The ground-state spin of Mn₈ as a pair of butterflies linked at the bodies

Sites 1, 4, 5, 6 are Mn²⁺ (s = 5/2); sites 2, 3, 7, 8 are Mn³⁺ (s = 2). H = Σ J Sᵢ·Sⱼ over 12 bonds (model values, cm⁻¹):
J = 10 on 1–2, 2–6
J = 6 on 1–3, 1–4, 2–4, 5–6, 5–7, 5–8, 6–7, 6–8
J = 4 on 2–3
J = 2 on 1–5
Without diagonalizing, which total spin from 0 to 18 has the least energy E(S)? M is the total Sᶻ.

Bounds are rounded outwards (lower ones down, upper ones up). Differences and the percentage come from the printed bounds.

Lieb–Mattis fails on the loop 1–2–3–1, with its 3 antiferromagnetic bonds. A best collinear state turns 3, 4, 5, 6 down and frustrates 1–2, 5–6, for an energy −383.5 + 2×87.5 = −208.5 and |M| = 1.

S(A) sums the spins on the sites A, and a ⊗ b → c gives the sizes of two spins and of their sum. In a coupled state Sᵢ acts as gᵢS(A) (projection theorem), with g = 1 at first. Joining A to B adds the energy K times the product S(A)·S(B), where K = Σ J gᵢgⱼ over the bonds between them:
  Align S(3,4) to 9/2: g = 4/9 for s = 2 and 5/9 for s = 5/2.
  Align S(7,8) to 4: g = 1/2.
  S₅ with S(7,8), 5/2 ⊗ 4 → 5/2: product (8.75 − 8.75 − 20)/2 = −10, K = 2×6×(1/2) = 6, energy −60; g scales by (8.75 − 10)/8.75 = −1/7 and 8/7.
  S₂ with S(5,7,8), 2 ⊗ 5/2 → 9/2: product (24.75 − 6 − 8.75)/2 = 5, K = 0, energy 0; g scales by (6 + 5)/24.75 = 4/9 and 5/9.
  S(2,5,7,8) with S₆, 9/2 ⊗ 5/2 → 2: product (6 − 24.75 − 8.75)/2 = −13.75, K = 10×(4/9) + 6×(−5/63) + 2×6×(20/63) = 70/9, energy −1925/18; g scales by (24.75 − 13.75)/6 = 11/6 and −5/6.
  S(2,5,6,7,8) with S(3,4), 2 ⊗ 9/2 → 9/2: product (24.75 − 6 − 24.75)/2 = −3, K = 4×(4/9)×(22/27) + 6×(5/9)×(22/27) = 1012/243, energy −1012/81; g scales by (6 − 3)/24.75 = 4/33 and 29/33.
  S₁ with S(2…8), 5/2 ⊗ 9/2 → 2: product (6 − 8.75 − 24.75)/2 = −13.75, K = 10×(8/81) + 6×(116/297) + 6×(145/297) + 2×(−10/567) = 1438/231, energy −3595/42.
So min E ≤ −60 − 1925/18 − 1012/81 − 3595/42 < −265.03, with S = 2. A matrix-product state certifies E(1) ≤ −277.1. Any sector with a lower bound above that is out.

Split H − 29.75M into solvable pieces, whose minima add up to a lower bound. M′ is a piece's own M:
  10 S₂·S₆ − 1.75M′ is least at 2 ⊗ 5/2 → 1/2: 10×(−7) − 1.75×(1/2) = −70.875
  2 S₁·S(3,5) − 1.75M′ is least at 5/2 ⊗ 9/2 → 2: 2×(−13.75) − 1.75×2 = −31
  3 S₅·S(7,8) − 10.5M′ is least at 5/2 ⊗ 4 → 5/2: 3×(−10) − 10.5×(5/2) = −56.25
  3 S₆·S(7,8) − 10.5M′ is least at 5/2 ⊗ 4 → 5/2: 3×(−10) − 10.5×(5/2) = −56.25
  2 S(1,2,3)² − 10M′ is least at spin 3/2: 2×3.75 − 10×(3/2) = −7.5
  3 S(1,2,4)² − 18M′ is least at spin 2: 3×6 − 18×2 = −18
  1.5 S(5,6,7)² − 8.75M′ is least at spin 2: 1.5×6 − 8.75×2 = −8.5; likewise S(5,6,8)²
Bonds in several pieces get their full J: 6 + 4 = 10 on 1–2; 4 + 2 = 6 on 1–3; 2×3 = 6 on 5–6, 5–7, 6–7 (and bonds equivalent by symmetry). The pieces' fields total 18 + 10 + 1.75 = 29.75 on 1, 2; 10 + 1.75 = 11.75 on 3; 18 on 4; 10.5 + 2×8.75 + 1.75 = 29.75 on 5, 6; 2×10.5 + 8.75 = 29.75 on 7, 8. The field missing on single spins costs at most 18×2 + 11.75×(5/2) = 65.375. Subtract the squares' s(s+1) terms, 182.5. The sum is −70.875 − 31 − 56.25 − 56.25 − 7.5 − 18 − 2×8.5 − 65.375 − 182.5 = −504.75, so at M = S, E(S) ≥ −504.75 + 29.75S. That reaches −277.1 at S ≈ 7.65, and excludes S ≥ 8.

A moment bound minimizes ⟨H⟩ requiring only ⟨O†O⟩ ≥ 0 for spin polynomials O of a given degree (at degree 3, scalars and vectors on connected sites), and that S² acts as S(S+1) in the moments used. Optimality adds two facts about a sector's lowest state: ⟨[H, Sᵢ·Sⱼ×Sₖ]⟩ = 0, and ⟨[O, [H, O]]⟩ ≥ 0 for O = Σ c Sᵢ·Sⱼ. Certified bounds on E(S) (costs are for S = 1), with a dash where one wasn't run:
S | multiplets | degree 1 (22 moments, <0.1 s) ≥ | degree 2 (296, 0.1 s) ≥ | + optimality (296, 0.4 s) ≥ | + degree 3 (1370, 2 s) ≥ | trial ≤
0 | 1650 | −324.33 | −273.82 | −272.98 | −270.36 | −270.19
1 | 4735 | −333.97 | −281.43 | −280.23 | −277.32 | −277.10
2 | 7221 | −333.79 | −280.80 | −280.06 | −277.41 | −277.00
3 | 8844 | −330.21 | −276.76 | – | – | –
4 | 9500 | −324.08 | −270.16 | – | – | –
5 | 9250 | −315.44 | −260.83 | – | – | –
6 | 8290 | −304.22 | −248.28 | – | – | –
7 | 6890 | −290.31 | −231.22 | – | – | –
The spins not listed are already excluded.

Degree 1 removes none; degree 2 removes S = 0 and 3 to 7; optimality removes none; degree 3 removes none. E(1) is enclosed to 0.22 cm⁻¹ (0.079% of 277.1). The bounds don't decide between S = 1 and 2. The trial energy for S = 2 is 0.1 cm⁻¹ above that for 1, and E(2) is enclosed to 0.41.

Uncertified mean ⟨Sᶻᵢ⟩ at M = S = 1 in the last relaxation (trial state in brackets): −1.06 (−1.06) on {1}, −0.38 (−0.38) on {2}, 1.21 (1.21) on {3}, 1.46 (1.46) on {4}, 1.03 (1.05) on {5}, 0.48 (0.48) on {6}, −0.87 (−0.88) on {7,8}.